The muonic molecule ddμ with rounded masses: bounding the mean distance between particles 1 and 2 from both sides by a moment bootstrap

Particles 1, 2 and 3 move with masses 18, 18 and 1 and charges 1, 1 and −1, and their centre of mass is at rest. The distances of 1 and 2 from 3 are a and b, and from each other u. Throughout, ∇² stands for Σ∇ᵢ²/mᵢ and ∇f·∇g for Σ∇ᵢf·∇ᵢg/mᵢ, summed over the moving particles. E is the ground-state energy. In units with ħ = 1, in which the Coulomb energy of unit charges at unit distance is 1,
  H = −∇²/2 + V, with V = −1/a − 1/b + 1/u.
Take it as known from a trial state that E ≤ −0.5317. The trial state's other means are not bounds, however. The task is to bound the mean distance between particles 1 and 2 in the exact state, without a basis set.

Use Hylleraas's coordinates s = a + b, t = a − b and u. Let p = ab, and let c = (a² + b² − u²)/(2ab) be the cosine of the angle at 3. So V = 1/u − s/p, and the configurations are |t| ≤ u ≤ s. The lowest state is unique and has no nodes, so it is a function of s, t and u that is even in t. With Δ = ∇²,
  |∇s|² = 19/9 + 2c, |∇t|² = 19/9 − 2c, |∇u|² = 1/9, ∇s·∇t = 0, ∇s·∇u = s(1 − c)/(18u), ∇t·∇u = t(1 + c)/(18u), Δs = 19s/(9p), Δt = −19t/(9p), Δu = 2/(9u).
The quantity to bound is the mean of O = u. In the trial state, which comes from a large variational calculation, this mean is about 2.83 (computed).

Let ψ be the lowest state, ⟨X⟩ the mean of X with weight |ψ|², and g = ∇ ln ψ. For any function f, ⟨f(H − E)⟩ = 0, which after integrating by parts reads
  ⟨f|g|²/2 + f(V − E) − Δf/4⟩ = 0.
For any vector field Y, integrating by parts gives
  ⟨Y·g + div Y/2⟩ = 0,
where div(h∇v) = ∇h·∇v + hΔv. Here Y and ∇f must stay bounded near the charges, have no jumps, and grow at most like a power, so that no boundary term is left. The bootstrap keeps a few of these identities, forgets that they come from a wave function, and allows any probability distribution of the configuration and of g that satisfies them. The bound is the most extreme mean of any allowed distribution. An identity that this distribution already satisfies can't improve it alone. One that it violates may not either, if other distributions tie with it. To prove a bound, add the identities with multipliers, so that f and Y become sums, and κ multiplies the virial theorem, ⟨|g|²/2 − V′/2⟩ = 0, where V′ is the derivative of V with respect to a dilation, which multiplies each term by its degree in length. Completing the square in g gives
  ⟨f(V − E) − κV′/2 − Δf/4 + div Y/2 − |Y|²/(2(f + κ))⟩ ≤ 0, provided that f ≥ 0 and f + κ ≥ 0.
As f ≥ 0, this stays true with E raised to −0.5317. Call the function in these brackets U. Then if O + U ≥ C everywhere, ⟨O⟩ ≥ C, and if O − U ≤ C everywhere, ⟨O⟩ ≤ C. “Proved” means that this was verified rigorously for all configurations by Bernstein subdivision. Proved bounds are rounded outwards. Limits are for ε → 0⁺, and a vanishing probability can still add to a mean that is large there. The distributions are rounded, so they meet even the kept identities only to within about 3% of their terms.

Each round scans a list of 25 simple identities for single additions, taking each f with its matching Y. It also looks for groups, by adding all the identities up to some degree and, if they gain, dropping the least useful in turn. It sets aside additions that gain too little, are numerically doubtful, or would bring more than 8 new identities or 18 in all. Of the rest it keeps the one with the largest estimate of ln(old gap/new gap)/(n + 1), even if another has a better bound. Here n is the number of identities added, and the gap is to the trial state's mean of O. Any other additions shown are picked afterwards, and only if their bounds are worse and don't nearly tie. The tests on the distributions also come afterwards, and play no part in the choice.

First the lower bound. Start with (1) and (2):
  (1) f = 1: ⟨|g|²⟩/2 + ⟨1/u⟩ − ⟨s/p⟩ − E = 0.
  (2) Y = ∇s: ⟨∇s·g⟩ + 19⟨s/p⟩/18 = 0.
With f = 0.52 and Y = 0.5∇s, ⟨O⟩ ≥ 0.7 is proved.
The allowed distribution with the smallest ⟨O⟩ is about this one (computed), which no wave function has:
  probability 0.58 at s = 1/ε + 0.77, t = 0.33, u = 0.77 (both far away, in the same direction from 3), with g = −0.962∇s
  probability 0.42 at s = 1/ε + 0.76, t = 0.67, u = 0.76 (both far away, in the same direction from 3), with g = −0.962∇s
  probability 1.8ε at s = 2 + ε, t = 2, u = 2 (particle 2 at 3, in line on the same side of 3), with g = −0.962∇s

Round 1. Some of the candidate identities, tested on this distribution with E = −0.5317:
  (3) Y = ∇u: ⟨∇u·g⟩ + ⟨1/u⟩/9 = 0.
    Here the left side is 0 + 0.145 ≈ 0.145.
  (4) f = u: ⟨u|g|²⟩/2 − ⟨1/u⟩/18 + 1 − ⟨su/p⟩ − E⟨u⟩ = 0.
    Here the left side is 1.46 − 0.07 + 1.00 − 7.20 + 0.41 ≈ −4.40.
  (5) Y = u∇s: ⟨u∇s·g⟩ + ⟨s(1 − c)/u⟩/36 + 19⟨su/p⟩/18 = 0.
    Here the left side is −3.03 + 0 + 7.60 ≈ 4.57.
  (6) Y = u∇u: ⟨u∇u·g⟩ + 1/6 = 0.
    Here the left side is 0 + 0.167 ≈ 0.167.
  (7) Y = t∇t: ⟨t∇t·g⟩ + 19/18 − 19⟨t²/p⟩/18 − ⟨c⟩ = 0.
    Here the left side is 0 + 1.06 − 7.60 − 1.00 ≈ −7.54.
  (8) The virial theorem, from ⟨[H, G]⟩ = 0 for the generator G of dilations: ⟨|g|²⟩/2 + ⟨1/u⟩/2 − ⟨s/p⟩/2 = 0.
    Here the left side is 1.90 + 0.65 − 1.80 ≈ 0.75.
  (9) f = t²: ⟨t²|g|²⟩/2 − 19/18 + ⟨t²/u⟩ + 19⟨t²/p⟩/18 + ⟨c⟩ − ⟨st²/p⟩ − E⟨t²⟩ = 0.
    Here the left side is 0.5 − 1.1 + 0.3 + 7.6 + 1.0 − 14.4 + 0.1 ≈ −6.0.
  (10) Y = t²∇s: ⟨t²∇s·g⟩ + 19⟨st²/p⟩/18 = 0.
    Here the left side is −1.0 + 15.2 ≈ 14.2.
Adding identities to those kept so far would give (computed):
  (3), (4), (5), (6), (7) and (8): ⟨O⟩ ≥ 1.81
  (8): ⟨O⟩ ≥ 1.09
  (9) and (10): no gain (meaning under about 1% of what is left to gain)
Keep (3), (4), (5), (6), (7) and (8). Leaving one of them out would give, for example (computed):
  (3), (4), (5), (6) and (7) alone: ⟨O⟩ ≥ 1.63
  (3), (4), (5), (6) and (8) alone: ⟨O⟩ ≥ 1.26
With f = 0.9 + 2.3u, Y = (2.5 + 1.2u)∇s − t∇t + (6u − 7)∇u and κ = 3, ⟨O⟩ ≥ 1.79 is proved.

Round 2. Some of the candidate identities:
  (11) f = s: ⟨s|g|²⟩/2 + ⟨s/u⟩ − 19⟨s/p⟩/36 − ⟨s²/p⟩ − E⟨s⟩ = 0.
  (12) Y = s∇s: ⟨s∇s·g⟩ + 19/18 + 19⟨s²/p⟩/18 + ⟨c⟩ = 0.
  (13) f = su: ⟨su|g|²⟩/2 + ⟨s(c − 3)/u⟩/36 + ⟨s⟩ − 19⟨su/p⟩/36 − ⟨s²u/p⟩ − E⟨su⟩ = 0.
  (14) Y = st∇t: ⟨st∇t·g⟩ + 19⟨s⟩/18 − 19⟨st²/p⟩/18 − ⟨sc⟩ = 0.
  (15) Y = su∇s: ⟨su∇s·g⟩ + ⟨s²(1 − c)/u⟩/36 + 19⟨u⟩/18 + 19⟨s²u/p⟩/18 + ⟨uc⟩ = 0.
  (16) f = u²: ⟨u²|g|²⟩/2 − 1/6 + ⟨u⟩ − ⟨su²/p⟩ − E⟨u²⟩ = 0.
  (17) Y = u²∇s: ⟨u²∇s·g⟩ + ⟨s(1 − c)⟩/18 + 19⟨su²/p⟩/18 = 0.
Adding identities to those kept so far would give (computed):
  (16) and (17): no gain
  (11) and (12): no gain
  (11), (12), (13), (14) and (15): ⟨O⟩ ≥ 2.18
Keep (11), (12), (13), (14) and (15). Leaving one of them out would give, for example (computed):
  (11), (12), (13) and (14) alone: no gain
  (11), (12), (13) and (15) alone: no gain
With f = 0.04 + 0.68s + 0.15u + 0.61su, Y = (3.23 + 0.7s + 0.1u + 0.3su)∇s + (−0.4t − 0.3st)∇t + (10u − 16.4)∇u and κ = 6, ⟨O⟩ ≥ 2.15 is proved.
The allowed distribution with the smallest ⟨O⟩ is about this one (computed), which no wave function has:
  probability 0.763 at s = 3.87, t = 1.25, u = 2.16 (57° apart as seen from 3), with g = −0.615∇s + 0.14∇t − 0.369∇u
  probability 0.14 at s = 1.63, t = 0.6, u = 1.14 (80° apart as seen from 3), with g = −0.597∇s + 0.063∇t + 0.592∇u
  probability 0.081 at s = 4.43, t = 3.57, u = 4.43 (in line on opposite sides of 3), with g = −0.584∇s + 0.28∇t − 1.29∇u
  probability 0.016 at s = 1.4, t = 0.9, u = 0.9 (in line on the same side of 3), with g = −0.592∇s + 0.093∇t + 0.937∇u
  probability 0.22ε at s = 1/ε + 5, t = 5, u = 5 (both far away, in line on the same side of 3), with g = −0.59∇s + 0.402∇t
  probability 0.044ε² at s = ε + ε², t = ε, u = ε (both at 3, in line on the same side of 3), with g = −0.53∇s + 2.72∇u

Round 3. Some of the candidate identities, tested on this distribution with E = −0.5317:
  (18) Y = s∇u: ⟨s∇u·g⟩ + ⟨s(5 − c)/u⟩/36 = 0.
    Here the left side is −0.240 + 0.217 ≈ −0.023.
  (19) Y = t²∇u: ⟨t²∇u·g⟩ + ⟨t²(3 + c)/u⟩/18 = 0.
    Here the left side is −0.286 + 0.145 ≈ −0.141.
  (10) as above.
    Here the left side is −2.68 + 4.48 ≈ 1.80.
  (9) as above.
    Here the left side is 1.15 − 1.06 + 0.84 + 1.15 + 0.37 − 4.24 + 1.22 ≈ −0.57.
Adding identities to those kept so far would give (computed):
  (18): no gain
  (19): ⟨O⟩ ≥ 2.22
  (9) and (10): ⟨O⟩ ≥ 2.30
Keep (9) and (10). Leaving one of them out would give, for example (computed):
  (10) alone: ⟨O⟩ ≥ 2.20
  (9) alone: ⟨O⟩ ≥ 2.19
With f = 1.36s + 1.008u + 0.51su + 0.35t², Y = (4.36 + 1.3s + 0.3u + 0.18su + 0.25t²)∇s + (−0.4t − 0.4st)∇t + (14u − 24.8)∇u and κ = 7, ⟨O⟩ ≥ 2.28 is proved.
One more round was tried, but did not end in a better proved bound.

Now the upper bound. Start with (1) and (2).
No bound is found with these alone, so the search first adds (4), (5) and (7).
With f = 2 + 19u and Y = (7 + 9u)∇s − 9t∇t, ⟨O⟩ ≤ 8.2 is proved.
The allowed distribution with the largest ⟨O⟩ is about this one (computed), which no wave function has:
  probability 0.886 at s = 8.74, t = 6.88, u = 7.7 (80° apart as seen from 3), with g = −0.514∇s + 0.418∇t
  probability 0.1 at s = 9.03, t = 7.08, u = 7.9 (77° apart as seen from 3), with g = −0.513∇s + 0.419∇t
  probability 0.012 at s = 1.5, t = 0, u = 1.5 (in line on opposite sides of 3), with g = −0.672∇s
  probability 0.002 at s = 1/ε + 0.05, t = 0.05, u = 0.05 (both far away, in line on the same side of 3), with g = −2.53∇s + 0.15∇t
  probability 0.43ε² at s = 1/ε² + 1/ε, t = 1/ε², u = 1/ε² + 1/ε (both far away, in line on opposite sides of 3), with g = −0.474∇s + 0.474∇t

Round 1. Some of the candidate identities, tested on this distribution with E = −0.5317:
  (8) as above.
    Here the left side is 0.499 + 0.088 − 0.607 ≈ −0.020.
  (3) as above.
    Here the left side is −0.0029 + 0.0195 ≈ 0.0166.
  (16) as above.
    Here the left side tends to +∞.
  (17) as above.
    Here the left side tends to −∞.
  (20) Y = u²∇u: ⟨u²∇u·g⟩ + 2⟨u⟩/9 = 0.
    Here the left side tends to −∞.
  (21) Y = tu∇t: ⟨tu∇t·g⟩ + ⟨t²(1 + c)/u⟩/36 + 19⟨u⟩/18 − 19⟨t²u/p⟩/18 − ⟨uc⟩ = 0.
    Here the left side tends to +∞.
  (9) as above.
    Here the left side tends to +∞.
  (10) as above.
    Here the left side tends to −∞.
Adding identities to those kept so far would give (computed):
  (8): no gain
  (3), (9), (10), (16), (17), (20) and (21): ⟨O⟩ ≤ 3.7
  (3): ⟨O⟩ ≤ 7.9
Keep (3), (9), (10), (16), (17), (20) and (21). Leaving one of them out would give, for example (computed):
  (3), (10), (16), (17), (20) and (21) alone: ⟨O⟩ ≤ 7.2
  (3), (9), (16), (17), (20) and (21) alone: ⟨O⟩ ≤ 6.5
With f = 4.4 + 4u + 1.1t² + 1.08u² and Y = (5 + 2u + 0.6t² + 0.47u²)∇s + (−0.6t − tu)∇t + (1.7u² − 17)∇u, ⟨O⟩ ≤ 3.8 is proved.

Round 2. Some of the candidate identities:
  (22) f = s²: ⟨s²|g|²⟩/2 − 19/18 + ⟨s²/u⟩ − 19⟨s²/p⟩/18 − ⟨c⟩ − ⟨s³/p⟩ − E⟨s²⟩ = 0.
Adding identities to those kept so far would give (computed):
  (13) and (15): no gain
  (8), (11), (13) and (22): ⟨O⟩ ≤ 3.23
  (8): ⟨O⟩ ≤ 3.58
  (6): no gain
  (11) and (12): no gain
Keep (8), (11), (13) and (22). Leaving one of them out would give, for example (computed):
  (11), (13) and (22) alone: ⟨O⟩ ≤ 3.36
  (8), (11) and (13) alone: ⟨O⟩ ≤ 3.58
With f = 7.76 − 0.5s + 5.52u + 0.1s² − 0.36su + 1.3t² + 1.641u², Y = (5.23 + 2.68u + 0.77t² + 0.54u²)∇s + (−0.7t − 1.23tu)∇t + (2.2u² − 14.3)∇u and κ = −4, ⟨O⟩ ≤ 3.25 is proved.
One more round was tried, but did not end in a better proved bound.

Together, 2.28 ≤ ⟨O⟩ ≤ 3.25.